Weighted clusters for the spin-1 bilinear-biquadratic model on the triangle-decorated square lattice, J = (1, 1), b = 0.8

Spins 1 sit on the infinite square lattice with an extra site joined to both ends of every bond. Its 2D cell has three sites (A, B1, B2), and A(1,0) is A shifted by (1,0) cells. Each cell's six bonds form two symmetry classes:
class 1, J₁ = 1: A–A(1,0), A–A(0,1) (original bonds, making a connected net)
class 2, J₂ = 1: A–B1, A–B1(0,1), A–B2, A–B2(1,0) (making a connected net)
H = Σ J [Sᵢ·Sⱼ + b (Sᵢ·Sⱼ)²] counts each bond once, with b = 0.8 and ħ = 1. Bound the ground-state energy per site, e.

Bounds are rounded outwards (lower ones down, upper ones up). Gaps and percentages come from the printed numbers.

Let c₁, c₂ be the means of ⟨S·S⟩ over each class and q₁, q₂ those of ⟨(S·S)²⟩ over each class. Then e = (2/3)c₁ + (4/3)c₂ + (8/15)q₁ + (16/15)q₂. One bond has S·S = −2, −1, 1 at total spin 0, 1, 2, with levels 1.2, −0.2, 1.8. Term by term, e ≥ −2 × 0.2 = −0.4000.

Any state bounds e from above. These repeat a unit along the given cell vectors, perhaps with commuting or disjoint gates on top, so that interval arithmetic can evaluate them on the infinite lattice.
optimized unit | repeated by | e ≤
six unentangled spins | (1,1) (1,−1) | 1.4182
one 10-site and one 8-site cluster | (2,−2) (1,2) | 1.1419
one 10-site and one 8-site cluster joined by five 3-site gates | (2,−2) (1,2) | 1.0674

For Anderson's cluster bound, spread one cell's total couplings, 2 for c₁, 4 for c₂, 1.6 for q₁ and 3.2 for q₂, over the matching terms in a cluster, to make an operator W. Averaged over its symmetry copies, ⟨W⟩ = 3e in the ground state, so e ≥ λ/3 for its lowest eigenvalue λ. The weights can be tuned, and other terms added with weights that cancel over equivalent places, since neither changes that average. These are six of 44 clusters tried with tuned weights, each the best trade-off of bound and simplicity in its size range, except V, picked as a weaker contrast:
I, A with three of its eight neighbours: A, B2, A(−1,0), B2(1,0)
II, a triangle with two of its twelve neighbours: A, B1, A(0,−1), B2(0,−1), A(−1,−1)
III, A with six of its eight neighbours: A, B2, A(−1,0), B2(1,0), A(1,0), B1, B1(0,1)
IV, A with seven of its eight neighbours: A, B2, A(−1,0), B2(1,0), B1, B1(0,1), A(0,1), A(0,−1)
V, a class-1 square with four of its 20 neighbours: A, A(1,0), A(1,1), A(0,1), B1(0,1), B2(1,0), B1(1,1), B2(1,1)
VI, A with its eight neighbours: A, B1, B2, B1(0,1), B2(1,0), A(1,0), A(−1,0), A(0,1), A(0,−1)

The table has certified lower bounds on e, with the number of free weights in brackets. The gap is from a row's best bound to the best trial state's energy, relative to 1.0659, that state's depth below the infinite-temperature energy 32/15.
cluster | sites | bonds by class | equal weights | tuned weights | added pair terms | added four-site terms | gap | seconds
I | 4 | 1+3 | 0.0432 | 0.2287 (4) | none free | none free | 79% | 0.1
II | 5 | 2+4 | 0.2287 | 0.4394 (2) | none free | none free | 59% | 0.1
III | 7 | 2+6 | 0.5241 | 0.8292 (4) | 0.8296 (6) | 0.8299 (8) | 22% | 0.4
IV | 8 | 3+7 | 0.5351 | 0.8915 (10) | 0.8957 (20) | 0.8985 (72) | 16% | 4
V | 8 | 4+8 | 0.5626 | none free | none free | none free | 47% | 0.1
VI | 9 | 4+8 | 0.5264 | 0.9238 (2) | none free | not run | 13% | 1
On VI, tuned weights close 73% of the gap from 0.5264 and added pair terms none. The 7 sites of III beat the 8 of V by 0.2673.

Number the sites of VI from 1 to 9. Each row's terms share its weight evenly.
for | terms | equal weight | mean in a ground state of that W | tuned weight
c₁ | 1–6, 1–7, 1–8, 1–9 | 2 | −0.547 | 2
c₂ | 1–2, 1–3, 1–4, 1–5 | 2 | −0.547 | 3.806
c₂ | 2–9, 3–7, 4–8, 5–6 | 2 | −1.000 | 0.194
q₁ | 1–6, 1–7, 1–8, 1–9 | 1.6 | 1.302 | 1.6
q₂ | 1–2, 1–3, 1–4, 1–5 | 1.6 | 1.302 | 3.256
q₂ | 2–9, 3–7, 4–8, 5–6 | 1.6 | 1.000 | −0.056
Equal weights let c₂ be −1.000 on 2–9 but −0.547 on the equivalent 1–2. Tuning gives these two terms the weights 0.049 and 0.95, and both means become −0.635 in a mixture of the tuned W's lowest states. For total Sᶻ = 3, 4, 5, 6, 7, W's lowest levels are 2.7716, 2.7716, 2.7716, 2.8286, 3.4104, and no other sector goes below the least of them. With these rounded weights, interval Cholesky factorization proves W ≥ 2.7716, so e ≥ 0.9238.

So 0.9238 ≤ e ≤ 1.0674, which is 0.3508 to 0.4944 below the unentangled state's 1.4182.
uncertified mean | optimum of cluster VI | best trial state | difference × coefficient in e
c₁ | −0.4125 | −0.2754 | 0.0914
c₂ | −0.6354 | −0.6289 | 0.0087
q₁ | 1.3613 | 1.3591 | −0.0012
q₂ | 1.2375 | 1.2794 | 0.0447
The last column adds up to 0.1436, which is cluster VI's gap.

Retuning cluster IV, without added terms, at other values of b gives these bounds, beside its uncertified means:
b | e ≥ | c₁ | c₂ | q₁ | q₂
0.2 | −0.7738 | −0.48 | −0.79 | 1.40 | 1.55
0.4 | −0.1881 | −0.52 | −0.74 | 1.39 | 1.44
0.6 | 0.3656 | −0.51 | −0.68 | 1.38 | 1.33
1 | 1.3925 | −0.31 | −0.52 | 1.19 | 1.12
1.2 | 1.8087 | −0.17 | −0.40 | 1.04 | 1.02
1.6 | 2.6237 | −0.18 | −0.38 | 1.03 | 1.01
Used as a trial state at another b, the original ground state has energy e + ((2/3)q₁ + (4/3)q₂)(b − 0.8), which can't be below that row's bound. Since e ≤ 1.0674, b = 0.2 gives (2/3)q₁ + (4/3)q₂ ≤ (−0.7738 − 1.0674)/(−0.6) ≤ 3.069.